Choosing moments to bound the energy of the anion of o-benzoquinone in the Hubbard model

The neutral parent is C₆H₄O₂, with the SMILES O=C1C=CC=CC1=O. Its eight heavy atoms, numbered in that order, have one π orbital each, and the eight bonds are 1–2–…–8 and 2–7. The Hamiltonian is H = −t Σ hᵢⱼ + Σ εᵢnᵢ + U Σ nᵢ↑nᵢ↓, where hᵢⱼ = Σσ (c†ᵢσ cⱼσ + h.c.) hops along a bond. Here t = 1 and U = 4, so energies are in units of t. The site energy εᵢ is −1 on oxygens 1 and 8, and 0 elsewhere.

E₀ is the lowest energy of this finite lattice model with nine π electrons. Which of 11 families of constraints raise a lower bound on it most cheaply?

Bounds are rounded outwards (lower ones down, upper ones up), and in the table of candidates, shares between 1.5% and 2% are rounded down. Unless stated otherwise, gaps and percentages come from the printed numbers.

The Hückel levels are −2.3557, −1.5764, −1.4773, −0.7475, −0.2624, 1.0953, 1.1971 and 2.1268, so nine free electrons leave an open shell, with one in the orbital at −0.2624, at a total of −12.58. With the interaction, the best determinant found gives E₀ ≤ −3.0230, and a Lanczos vector of spin 1/2 over 3920 determinants gives E₀ ≤ −4.0727. Their difference, 1.0497, serves as the correlation energy.

A ground state chosen with total Sᶻ = ½ makes the matrix ⟨A†B⟩ positive semidefinite for A, B in any list of operators, and has ⟨A†(Σnᵢ − 9)⟩ = ⟨A†(Sᶻ − ½)⟩ = 0, so the least ⟨H⟩ under these conditions is a lower bound. The first list has 1, cᵢσ, nᵢ, nᵢ↑nᵢ↓, cᵢ↑cᵢ↓, the spins Sᵢ and their adjoints. Averaging over the symmetry (1↔8, 2↔7, 3↔6, 4↔5) leaves 208 unknown moments, and the bound is −8.5104. No state has the optimal moments found. They make atom 4 empty, single and double with probabilities p₀ = 0.000, p₁ = 1.000 and p₂ = 0.000, for which Cauchy–Schwarz limits √(⟨h₃₄⟩² + ⟨h₄₅⟩²) to √(8p₁)(√p₀ + √p₂) = 0.00, yet they have √(1.433² + 1.172²) = 1.85.

At atom 2 the equations of motion are
  [c₂↑, H] = −c₁↑ − c₃↑ − c₇↑ + 4n₂↓c₂↑,
  [n₂↓c₂↑, H] = 4n₂↓c₂↑ − (n₂↓c₁↑ − S⁻₂c₁↓ + c†₁↓c₂↑c₂↓) − (n₂↓c₃↑ − S⁻₂c₃↓ + c†₃↓c₂↑c₂↓) − (n₂↓c₇↑ − S⁻₂c₇↓ + c†₇↓c₂↑c₂↓).
They suggest some of these 11 candidates, each taken together with adjoints, spin-rotated images and i ↔ j:
- Hubbard operators: nᵢ↓cᵢ↑ on the 8 atoms
- bond hops: c†ᵢσ cⱼσ′ on the 8 bonds
- bond pairs: cᵢσ cⱼσ′ on the 8 bonds
- spin-dressed electrons: Sᶻᵢcⱼ↑ + S⁻ᵢcⱼ↓ on the 8 bonds
- charge-dressed electrons: nᵢcⱼ↑ on the 8 bonds
- pair-dressed holes: c†ⱼ↓cᵢ↑cᵢ↓ on the 8 bonds
- assisted hops: Σσ (nᵢ,−σ − ½)c†ᵢσ cⱼσ on the 8 bonds
- distant spin dressings: Sᶻᵢcₖ↑ + S⁻ᵢcₖ↓ on the 10 pairs i, k two bonds apart
- distant hops: c†ᵢσ cₖσ′ on the 10 pairs i, k two bonds apart
- two-site density matrices: ρ ⪰ 0 on the 8 bonds
- stationarity conditions: ⟨[H, A†B]⟩ = 0, true of any eigenstate, for A and B of the form cᵢ↑ or nᵢ↓cᵢ↑

Each round tries every candidate left. The table gives the share of the remaining gap that it closes, and in brackets the moments that it adds. Of those that close at least 2% and a third of the round's largest share, the best per added moment is kept. A row ends when its family is kept. We stop after six rounds. Figures for sets whose bounds aren't printed use unrounded values.

candidate | round 1 | round 2 | round 3 | round 4 | round 5 | round 6
Hubbard operators | 84% (88) | 78% (62)
bond hops | 76% (369) | 63% (353) | 1% (353) | 2% (308) | 1% (255) | 1.8% (225)
bond pairs | 42% (155) | 30% (139) | 0% (139) | 0% (124) | <0.1% (124) | 0% (114)
spin-dressed electrons | 0.2% (245) | 38% (219) | 45% (315)
charge-dressed electrons | 48% (230) | 27% (204) | 13% (300) | 14% (464) | 16% (645)
pair-dressed holes | 47% (210) | 24% (194) | 9% (290) | 14% (464) | 14% (644) | 29% (777)
assisted hops | 44% (303) | 27% (277) | 0.1% (272) | 0% (272) | 0.1% (252) | 0.3% (206)
distant spin dressings | <0.1% (336) | 16% (336) | 22% (414) | 27% (695)
distant hops | 1.5% (471) | 11% (471) | 0% (451) | 1.5% (404) | 0.3% (345) | 0.2% (313)
two-site density matrices | 41% (26)
stationarity conditions | 0% (104) | 4% (98) | 7% (76) | 3% (76) | 1.8% (76) | 3% (73)

round | added | moments | largest block | seconds for the kept set | E₀ ≥ | gap/correlation energy
1 | two-site density matrices | 234 | 12 | 0.3 | −6.7046 | 251%
2 | Hubbard operators | 296 | 12 | 0.4 | −4.6647 | 56%
3 | spin-dressed electrons | 611 | 16 | 0.9 | −4.4007 | 31%
4 | distant spin dressings | 1306 | 26 | 3.4 | −4.3121 | 23%
5 | charge-dressed electrons | 1951 | 34 | 12 | −4.2735 | 19%
6 | pair-dressed holes | 2728 | 42 | 22 | −4.2160 | 14%

The spin-dressed electrons work together with the two-site density matrices: they raise the bound by 0.008 in round 1, but by 0.997 in round 2. Once the Hubbard operators are in, the gain from bond hops falls from 1.665 to 0.006. Leaving one family out of the final set multiplies its gap by 1.00 (two-site density matrices), 4.3 (Hubbard operators), 2.3 (spin-dressed electrons), 1.52 (distant spin dressings), 1.43 (charge-dressed electrons) and 1.40 (pair-dressed holes).

Here are some uncertified moments of the optima found, beside the symmetry-averaged trial state's. Some spin correlations are left out.

moment | round 1 | round 2 | round 6 | trial state
⟨n₁⟩ | 1.447 | 1.268 | 1.289 | 1.304
⟨n₂⟩ | 1.039 | 1.103 | 1.081 | 1.076
⟨n₃⟩ | 1.014 | 1.070 | 1.071 | 1.062
⟨n₄⟩ | 1.000 | 1.059 | 1.059 | 1.057
⟨n₁↑n₁↓⟩ | 0.459 | 0.284 | 0.307 | 0.324
⟨n₂↑n₂↓⟩ | 0.093 | 0.206 | 0.195 | 0.197
⟨n₃↑n₃↓⟩ | 0.071 | 0.135 | 0.155 | 0.155
⟨n₄↑n₄↓⟩ | 0.065 | 0.137 | 0.148 | 0.153
⟨h₁₂⟩ | 0.912 | 1.090 | 1.082 | 1.106
⟨h₂₃⟩ | 1.224 | 0.980 | 0.928 | 0.882
⟨h₂₇⟩ | 1.126 | 0.861 | 0.831 | 0.828
⟨h₃₄⟩ | 1.295 | 1.068 | 1.117 | 1.176
⟨h₄₅⟩ | 1.329 | 1.089 | 0.990 | 0.946
⟨S₁·S₂⟩ | – | – | −0.234 | −0.244
⟨S₂·S₃⟩ | – | – | −0.203 | −0.174
⟨S₂·S₇⟩ | – | – | −0.125 | −0.127
⟨S₃·S₄⟩ | – | – | −0.344 | −0.362
⟨S₄·S₅⟩ | – | – | −0.274 | −0.232

With the multipliers checked in interval arithmetic, the families kept give −4.2160 ≤ E₀ ≤ −4.0727. For other values of U, here is the bracket with the first list and Hubbard operators, and the share of it that one more family closes.

U | 1 | 2 | 8 | 16
E₀ ≤ | −10.062 | −7.818 | 1.557 | 10.581
E₀ ≥ | −10.150 | −8.104 | 0.385 | 9.219
bond hops | 1% | 5% | 3% | 2%
bond pairs | 0% | 0% | 0% | 0%
spin-dressed electrons | 55% | 55% | 53% | 54%
charge-dressed electrons | 38% | 31% | 24% | 35%
pair-dressed holes | 22% | 19% | 6% | 3%
assisted hops | 0% | 3% | 23% | 52%
distant spin dressings | 28% | 25% | 27% | 25%
distant hops | 0% | 0% | 0% | 0%
two-site density matrices | 11% | 15% | 35% | 58%
stationarity conditions | 12% | 10% | 4% | 3%